Metropolis dynamics of an Ising chain with a three-spin coupling

Each site of an infinite chain has a spin + or −. A configuration's weight has a factor 3 for each triple of consecutive spins whose product is +, 2 for each pair of equal neighbours and 2 for each + spin. Each site flips at the rate min(1, new weight/old weight). Bound the generator's gap Δ in equilibrium.

All bounds are rounded outwards (lower ones down, upper ones up). The percentage width comes from the printed bounds, as does the percentage after “at least”, which is rounded down.

Minus the generator is H = Σhᵢ, where hᵢ flips site i (the dot), and is a projector times the sum g of its two rates:
context | + → − | − → + | g
++·++ | 1/216 | 1 | 217/216
++·+− −+·++ | 1/24 | 1 | 25/24
++·−+ +−·++ −+·−− −−·+− | 1 | 2/3 | 5/3
++·−− −−·++ | 1/6 | 1 | 7/6
+−·+− −+·−+ | 1 | 2/27 | 29/27
+−·−+ | 1 | 1/6 | 7/6
+−·−− −−·−+ | 2/3 | 1 | 5/3
−+·+− | 3/8 | 1 | 11/8
−−·−− | 2/27 | 1 | 29/27

Path coupling gives Δ ≥ κ if a one-site difference between two copies always heals faster, by κ, than it spreads. It spreads to a neighbour at the difference of that neighbour's two flip rates. The worst contexts, one for each net rate:
context | healing rate | spreading rates at offsets −2,−1,1,2 | net
++++·++−− | 217/216 | 1/27, 215/216, 23/24, 5/6 | −131/72
+−−+·++−− | 25/24 | 16/27, 1/2, 23/24, 5/6 | −199/108
+−−+·−+−− | 29/27 | 16/27, 25/27, 25/27, 16/27 | −53/27
−+++·++−− | 217/216 | 1/3, 215/216, 23/24, 5/6 | −457/216
−−++·++−− | 217/216 | 5/6, 23/24, 23/24, 5/6 | −557/216
So it fails.

On 2 free sites (in parentheses) between fixed ones, the slowest blocks of H are
++(++,+−,−+,−−)++: [[2,−1,−1,0], [−216,432,0,−216], [−216,0,432,−216], [0,−144,−144,288]]/216, characteristic polynomial x(x − 2)(324x² − 1083x + 439), eigenvalues 0, 0.472, 2, 2.87
++(++,+−,−+,−−)+− (and 1 more with this spectrum): [[10,−9,−1,0], [−216,432,0,−216], [−216,0,432,−216], [0,−144,−16,160]]/216, characteristic polynomial x(x − 2)(2916x² − 8127x + 2395), eigenvalues 0, 0.335, 2, 2.45
+−(++,+−,−+,−−)−− (and 1 more with this spectrum): [[54,−27,−27,0], [−18,36,0,−18], [−2,0,4,−2], [0,−27,−27,54]]/27, characteristic polynomial x(x − 2)(81x² − 282x + 136), eigenvalues 0, (47 − √985)/27, 2, (47 + √985)/27
−+(++,+−,−+,−−)+−: [[18,−9,−9,0], [−216,432,0,−216], [−216,0,432,−216], [0,−16,−16,32]]/216, characteristic polynomial x(x − 2)(324x² − 723x + 79), eigenvalues 0, 0.115, 2, 2.12

On 3 free sites, the slowest blocks of H are
−+(+++,++−,+−+,+−−,−++,−+−,−−+,−−−)+−: [[19,−9,−1,0,−9,0,0,0], [−216,513,0,−216,0,−81,0,0], [−216,0,648,−216,0,0,−216,0], [0,−144,−16,376,0,0,0,−216], [−216,0,0,0,513,−81,−216,0], [0,−216,0,0,−216,648,0,−216], [0,0,−16,0,−144,0,376,−216], [0,0,0,−144,0,−36,−144,324]]/216, eigenvalues 0, 0.233, 1.18, 1.91, 2.49, …
−+(+++,++−,+−+,+−−,−++,−+−,−−+,−−−)−− (and 1 more with this spectrum): [[54,−36,−9,0,−9,0,0,0], [−216,333,0,−36,0,−81,0,0], [−216,0,576,−144,0,0,−216,0], [0,−216,−216,648,0,0,0,−216], [−216,0,0,0,648,−216,−216,0], [0,−216,0,0,−144,504,0,−144], [0,0,−16,0,−16,0,48,−16], [0,0,0,−144,0,−216,−216,576]]/216, eigenvalues 0, 0.163, 0.971, 1.91, 1.97, …

The transfer matrix on ++, +−, −+, −− is [[12,1,0,0], [0,0,2,6], [4,3,0,0], [0,0,6,2]]. From x⁴ − 14x³ + 18x² − 32x + 1024 = 0 its top eigenvalue is 12.17, with left vector (1, 0.09257, 0.04215, 0.05462) and right (1, 0.1686, 0.3703, 0.2185). Unrounded, these give P(+++) = 0.94536, P(++−) = 0.01328, P(+−+) = 0.00540, P(+−−) = 0.00956, P(−++) = 0.01328, P(−+−) = 0.00168, P(−−+) = 0.00956, P(−−−) = 0.00188.

Upper bounds. A test function Σₓe^(ikx)uₓ gives Δ ≤ f/S, its Dirichlet form over its variance, per site. Below, [w] is 1 where the string w occurs and 0 elsewhere. For u = [+++] at k = 0, f sums probability × rate × |change|² over one direction of each move that contributes: ++(−→+)++ 0.00426 × 1 × 9; ++(−→+)+− 0.000538 × 1 × 4; ++(−→+)−+ 0.00709 × 2/3 × 1; ++(−→+)−− 0.00139 × 1 × 1; −+(−→+)++ 0.000538 × 1 × 4; −+(−→+)+− 0.0000680 × 1 × 1; +−(−→+)++ 0.00709 × 2/3 × 1; −−(−→+)++ 0.00139 × 1 × 1. S is the Fourier sum of the covariances at all distances, and both come from unrounded values. The best few distinct bounds from each length of string, with k the best multiple of π/2 or π/3 for each u:
u | mean | covariance at distance 0, 1, … | k | S | f | Δ ≤
spin | 0.947 | 0.103, 0.0430, 0.0115 | 0 | 0.239 | 0.0752 | 0.315
[++] | 0.959 | 0.0397, 0.0264, 0.0133 | 0 | 0.1366 | 0.03422 | 0.251
[+−] | 0.0150 | 0.0147, −0.000224, 0.000382 | 0 | 0.01701 | 0.006187 | 0.364
[+++] | 0.945 | 0.0517, 0.0386, 0.0256 | 0 | 0.223 | 0.0549 | 0.247
[++−] | 0.0133 | 0.0131, −0.000176, −0.000176 | 0 | 0.01204 | 0.004692 | 0.390
[++++] | 0.932 | 0.0632, 0.0502, 0.0375, 0.0249 | 0 | 0.330 | 0.0836 | 0.254
Optimizing u on 3, 4, 5, 7, 9 sites (4, 8, 16, 64, 256 parameters, 0.7 s) gives Δ ≤ 0.245, 0.2432, 0.2427, 0.2423, 0.2422 at k = 0.

Lower bounds. Let εₘ be the least nonzero level of m consecutive terms with the worst fixed boundary. Terms more than 2 apart commute, so their products are ≥ 0, and ‖h‖ ≤ 5/3. Squaring the block and adding its translates, as Knabe did, then gives Δ ≥ (mεₘ − 2² × 5/3)/(m − 2), which no length below makes positive. More flexibly, a semidefinite program makes Σᵢⱼhᵢhⱼ/(m − |i − j|) − γΣhᵢ/m + Y⊗1 − 1⊗Y ≥ 0 on the block, where Y acts on the excited states of m − 1 terms, within each class of strings that they connect. Over all translates Y cancels and only distant products are missing, so H² ≥ γH and Δ ≥ γ.
m | largest matrix | εₘ ≥ | that boundary | unknowns in Y | γ | seconds
3 | 8 | 0.1626 | −+…−− | 96 | fails (≈ −0.012) | 0.04
4 | 16 | 0.1711 | +−…+− | 448 | 0.144 | 0.2
5 | 32 | 0.1671 | −+…+− | 1920 | 0.218 | 3
6 | 64 | 0.1872 | −+…−− | 7936 | 0.2332 | 97
7 | 128 | 0.1972 | +−…+− | – | not run | 0.2
8 | 256 | 0.2144 | +−…−− | – | not run | 0.8

What mattered at m = 5. Each version of that inequality is limited by a worst block state (uncertified), whose products at distance 0, 1, … add up to about the best γ, in units of its energy. With Y = 0 it has 5, 22, 46, 22, 5% of its energy on successive terms, whereas Y forces equal shares.
version | % of its energy in the leading contexts | products by distance | γ
Y = 0 | ++·+−: 16.9, −+·++: 16.9, ++·−+: 11.5, +−·++: 11.5, the rest: 43.2 | 1.283, −0.879, −0.586, 0.026, 0.012 | none
no products beyond distance 2 | +−·+−: 14.7, −+·−+: 14.7, ++·+−: 10.7, −+·++: 10.7, the rest: 49.2 | 1.2156, −0.8045, −0.3777 | 0.0333
full | ++·++: 35, ++·−+: 12, +−·++: 12, ++·+−: 10, the rest: 31 | 1.209, −0.885, −0.152, 0.028, 0.018 | 0.218

So 0.2332 ≤ Δ ≤ 0.2422, a width of 3.7% of the upper bound. The level ε₈ ≤ 0.2145, with 2, 10, 20, 18, 18, 20, 10, 2% of its energy on successive terms (averaged over its degenerate states), lies at least 8.0% below Δ: the ends put it inside the bulk gap.